Temple and Schur bounds for Cr₃Gd₂ as a triangular bipyramid

Sites 1, 2, 3 are Cr³⁺ (s = 3/2); sites 4, 5 are Gd³⁺ (s = 7/2). H = Σ J Sᵢ·Sⱼ over 9 bonds (model values, cm⁻¹):
J = 16 on 1–2
J = 14 on 2–3
J = 11 on 1–3
J = 2 on 1–4, 1–5, 2–4, 2–5, 3–4, 3–5
Bound E(S), the lowest energy of total spin S, and find the ground state's spin.

Bounds are rounded outwards (lower ones down, upper ones up), and the terms of Schur's sum are rounded up. Errors and differences come from the printed numbers.

With S(…) summing spins, H is H₀ = 11 S₁·S₃ + 14 S(1,3)·S₂ + 2 S(1,2,3)·S(4,5) plus V = 2 S₁·S₂. If S(1,3), S(1,2,3) and S(4,5) have spins a, b and c, H₀ has Kambe's levels ε = −1.5 a(a+1) + 6 b(b+1) − c(c+1) + S(S+1) − 67.5. Also 2 S₁·S₂ ≥ −2×(3/2)×(3/2 + 1) = −7.5.

By Weyl, a sector's nth level is at least its nth ε − 7.5; ρ is this bound for n = 2. Its first Kambe state has ⟨H⟩ = η ≥ E, where each bond of V adds J × projection factors × the dot product of the groups it joins. V's squared elements w to other states follow from 6j symbols, and only nonzero ones are listed. Temple gives E ≥ η − Σw/(ρ − η) if η < ρ. The Schur complement gives E ≥ L if L < ρ and Σ w/(ε − 7.5 − L) ≤ η − L.

S = 11/2, 54 multiplets: (a, b, c) = (3, 3/2, 7) at ε = −83.25, (2, 1/2, 6) at −78.25, (2, 3/2, 7) at −74.25, (1, 1/2, 6) at −72.25, …
  η = −83.25 + 2×(1/2)×(−6) = −89.25, and ρ = −85.75.
  To (2, 3/2, 7) at −74.25: w = 2²×63/80 = 3.15
  Temple: E ≥ −89.25 − 3.15/3.5 ≥ −90.150.
  Schur: L = −89.649 works, as 3.15/7.899 ≤ 0.3988 ≤ 0.399.

S = 9/2, 60 multiplets: (a, b, c) = (3, 3/2, 6) at ε = −80.25, (2, 1/2, 5) at −77.25, (1, 1/2, 5) at −71.25, (2, 3/2, 6) at −71.25, …
  η = −80.25 + 2×(1/2)×(−6) = −86.25, and ρ = −84.75.
  To (2, 3/2, 6) at −71.25: w = 2²×63/80 = 3.15
  Temple: E ≥ −86.25 − 3.15/1.5 ≥ −88.350, worse than Weyl's −87.75.
  Schur: L = −86.649 works, as 3.15/7.899 ≤ 0.3988 ≤ 0.399.

S = 13/2, 44 multiplets: (a, b, c) = (2, 1/2, 7) at ε = −79.25, (1, 1/2, 7) at −73.25, (3, 3/2, 7) at −70.25, (2, 1/2, 6) at −65.25, …
  η = −79.25 + 2×(1/2)×(−9/2) = −83.75, and ρ = −80.75.
  To (1, 1/2, 7) at −73.25: w = 2²×3/4 = 3
  Temple: E ≥ −83.75 − 3/3 ≥ −84.750.
  Schur: L = −84.542 works, as 3/3.792 ≤ 0.7912 ≤ 0.792.

Diagonalization certifies −89.51752 ≤ E(11/2) ≤ −89.51751. Errors from that upper end, relative to η − E ≈ −89.25 + 89.51751 = 0.26751, with Schur and Ritz keeping the lowest Kambe states exactly:
  Weyl: ≥ −90.75 (461%)
  Temple: ≥ −90.150 (236%)
  1 to 2 states: ≥ −89.649 (49%), ≤ −89.25 (100%)
  3 to 5 states: ≥ −89.5222 (1.8%), ≤ −89.506 (4.3%)
  10 states: ≥ −89.51752 (<0.01%), ≤ −89.51751 (<0.01%)
Second-order perturbation theory, −89.25 − 3.15/9 ≈ −89.600, is too low by 31% of η − E.

For other spins Weyl gives E(7/2) ≥ −84.75 from (3, 3/2, 5), E(5/2) ≥ −82.75 from (2, 1/2, 3), E(3/2) ≥ −81.75 from (2, 1/2, 2), and no less for the rest. So S = 11/2 is lowest, by between −86.649 + 89.51751 = 2.86851 and −86.25 + 89.51752 = 3.26752 cm⁻¹.